Exactly solvable pieces for the mixed-spin (3/2, 1) Heisenberg model on a partly triangle-decorated ruby lattice, J = (1, −1/3, −1)

Spins 3/2 (A sites) and 1 (B sites) sit on the infinite ruby lattice with an extra site joined to both ends of each bond of one kind. Its 2D cell has twelve sites (A1 to A6, B1 to B6), and A6(0,1) is A6 shifted by (0,1) cells. Each cell's 24 bonds form three symmetry classes:
class 1, J₁ = 1: A1–A2, A1–A4, A2–A4, A3–A5, A3–A6, A5–A6 (original bonds, making triangles)
class 2, J₂ = −1/3: A1–B3, A1–B6, A2–B3, A2–B5, A3–B1, A3–B2, A4–B5, A4–B6, A5–B1, A5–B4, A6–B2, A6–B4 (making hexagons)
class 3, J₃ = −1: A1–A3, A1–A6(0,1), A2–A5, A2–A6(1,0), A3–A4(−1,0), A4–A5(0,1) (original bonds, making hexagons)
H = Σ J Sᵢ·Sⱼ counts each bond once, with ħ = 1. Bound the ground-state energy per site, e.

Decimal bounds are rounded outwards (lower ones down, upper ones up). Gaps and percentages come from the printed numbers.

Let cₖ be the mean of ⟨S·S⟩ over class k. The classes have 1/2, 1 and 1/2 bonds per site, so e = (1/2)c₁ − (1/3)c₂ − (1/2)c₃. An operator inequality on a small piece, averaged over its symmetry copies, constrains c₁, c₂ and c₃ in any state. Minimizing e under such constraints gives a lower bound. A piece's sites are numbered as listed, and a sum of spins shares its letter with its quantum number.

Single bonds allow −15/4 ≤ c₁, c₃ ≤ 9/4 for spins 3/2 and 3/2 and −5/2 ≤ c₂ ≤ 3/2 for spins 1 and 3/2, so e ≥ −7/2, with the optimum c = (−15/4, 3/2, 9/4).

Stars.
(a) On the two-arm star {A1, A2, A4}, K = S₂+S₃ and T = S₁+K give S₁·K = (1/2)T(T+1) − (1/2)K(K+1) − 15/8, with minimum −6 at (K, T) = (3, 3/2) (next −9/2 at (2, 1/2), then −7/2 at (3, 5/2)). Its two bonds of class 1 give 2c₁ ≥ −6, which the last optimum's −15/2 violates.
By c₂ ≤ 3/2, c₃ ≤ 9/4 and (a), e = (1/3)(−c₂) + (1/2)(−c₃) + (1/4)(2c₁) ≥ −1/2 − 9/8 − 3/2 = −25/8, now at c = (−3, 3/2, 9/4).

Simplices.
(b) On the triangle {A1, A2, A4}, T = S₁+S₂+S₃ gives S₁·S₂ + S₁·S₃ + S₂·S₃ = (1/2)T(T+1) − 45/8, with minimum −21/4 at T = 1/2 (next −15/4 at 3/2, then −5/4 at 5/2). Its three bonds of class 1 give 3c₁ ≥ −21/4, which the last optimum's −9 violates.
By c₂ ≤ 3/2, c₃ ≤ 9/4 and (b), e = (1/3)(−c₂) + (1/2)(−c₃) + (1/6)(3c₁) ≥ −1/2 − 9/8 − 7/8 = −5/2, now at c = (−7/4, 3/2, 9/4).

Complete multipartite pieces.
(c) On the braced square {A1, A2, B3, A4}, K = S₃+S₄ and T = S₁+S₂+K give S₁·S₂ + S₁·K + S₂·K = (1/2)T(T+1) − (1/2)K(K+1) − 15/4, with minimum −31/4 at (K, T) = (5/2, 1/2) (next −25/4 at (5/2, 3/2), then −21/4 at (3/2, 1/2)). Its bonds 1–2, 1–4, 2–4 (class 1) and 1–3, 2–3 (class 2) give 3c₁ + 2c₂ ≥ −31/4, which the last optimum's −9/4 satisfies.
They gain nothing, as c = (−7/4, 3/2, 9/4) still satisfies all 3 inequalities kept for these pieces. The others are 2c₁ + 2c₂ ≥ −10, from equal weights on the square {B3, A4, A1, A2} (opposite corners first); and 2c₁ + 2c₃ ≥ −12, from equal weights on the square {A1, A5, A2, A3} (opposite corners first).

Pieces with weighted inner bonds.
(d) On the triangle {B1, A3, A5}, K = S₂+S₃ and T = S₁+K give −2S₁·K + S₂·S₃ = −T(T+1) + (3/2)K(K+1) − 7/4, with minimum −19/4 at (K, T) = (1, 2) and (2, 3) (next −15/4 at (0, 1) and (3, 4), then −3/4 at (1, 1)). Its bonds 2–3 (class 1) and 1–2, 1–3 (class 2), counted with their weights, give c₁ − 4c₂ ≥ −19/4, which the last optimum's −31/4 violates.
By c₃ ≤ 9/4, (b) and (d), e = (1/2)(−c₃) + (5/36)(3c₁) + (1/12)(c₁ − 4c₂) ≥ −9/8 − 35/48 − 19/48 = −9/4, now at c = (−7/4, 3/4, 9/4).

Trial states give upper bounds.
Point the spins in a plane, with A1 at 0°, A2 at 120°, A3 at 0°, A4 at 240°, A5 at 120°, A6 at 240°, B1 at 60°, B2 at 300°, B3 at 60°, B4 at 180°, B5 at 180°, B6 at 300°, and turn them by 240° and 120° per cell along the two axes. Then c₁ = (9/4)cos 120°, c₂ = (3/2)cos 60° and c₃ = (9/4)cos 0°, so e ≤ −31/16 = −1.9375.
Put A2, A5, A6 and B4 down and A1, A3, A4, B1, B2, B3, B5 and B6 up, reversing with each step along the second axis. Then 4 of 6, 4 of 12 and 0 of 6 bonds are antiparallel, so c = (−3/4, 1/2, 9/4) and e ≤ −5/3 < −1.6666.
On each antiparallel bond of class 1, with i up and j down, now apply exp(−2iθ SˣᵢSʸⱼ), and write s = sin θ, u = cos θ. These gates commute, and a partner of spin S shortens a site's mean spin by u^(2S). Summing 2S over a site's partners gives m = 3 (A1, A4, A5, A6), 6 (A2, A3) and 0 (B1, B2, B3, B4, B5, B6). With g = uᵐ⁻¹, a gated bond's ⟨S·S⟩ is multiplied by gᵢgⱼ + s(gᵢ + gⱼ), and any other's by u^(2S) for each partner that its ends don't share:
  c₁ = 3/4 − (3/2)u⁷ − (3/2)su² − (3/2)su⁵
  c₂ = (1/2)u³
  c₃ = (3/4)u⁶ + (3/2)u⁹
At s = 0.1, c ≈ (−0.9929, 0.4925, 2.1614) and e ≤ −1.7413.

Each row keeps the pieces above it, except in the last column. Gaps run from the exact fractions above to the −31/16 of the coplanar state, relative to its magnitude.
pieces added | inequalities kept for these pieces (the strongest for each left side) | e ≥ | gap | e ≥ from these and single bonds
single bonds | 6 | −3.5000 | 81% | −3.5000
stars | 16 | −3.1250 | 61% | −3.1250
simplices | 2 | −2.5000 | 29% | −2.5000
complete multipartite pieces | 3 | −2.5000 | 29% | −3.4167
pieces with weighted inner bonds | 82 | −2.2500 | 16% | −2.3334
The last column also rests on:
  5c₁ ≥ −39/4, from weights 2 (1–2, 1–3) and 1 (2–3) on the triangle {A1, A2, A4}
  for complete multipartite pieces, e = (2/3)(−c₂) + (1/2)(−c₃) + (1/6)(3c₁ + 2c₂) ≥ −1 − 9/8 − 31/24 = −41/12
  for pieces with weighted inner bonds, e = (1/2)(−c₃) + (1/12)(5c₁) + (1/12)(c₁ − 4c₂) ≥ −9/8 − 13/16 − 19/48 = −7/3
Of the inequalities kept in all rows together, 96 aren't printed above, as no bound in the table needs them.

So −2.2500 ≤ e ≤ −1.9375. The coplanar state, with c = (−9/8, 3/4, 9/4), leaves slack 0 in c₃ ≤ 9/4, 15/8 in (b) and 5/8 in (d). Multiplied by 1/2, 5/36 and 1/12, that is 0%, 83% and 17% of the gap of 5/16. With e ≤ −31/16, single bonds and the lettered inequalities force −1.750 ≤ c₁ ≤ −1.000; −0.188 ≤ c₂ ≤ 0.938; c₃ ≥ 1.625.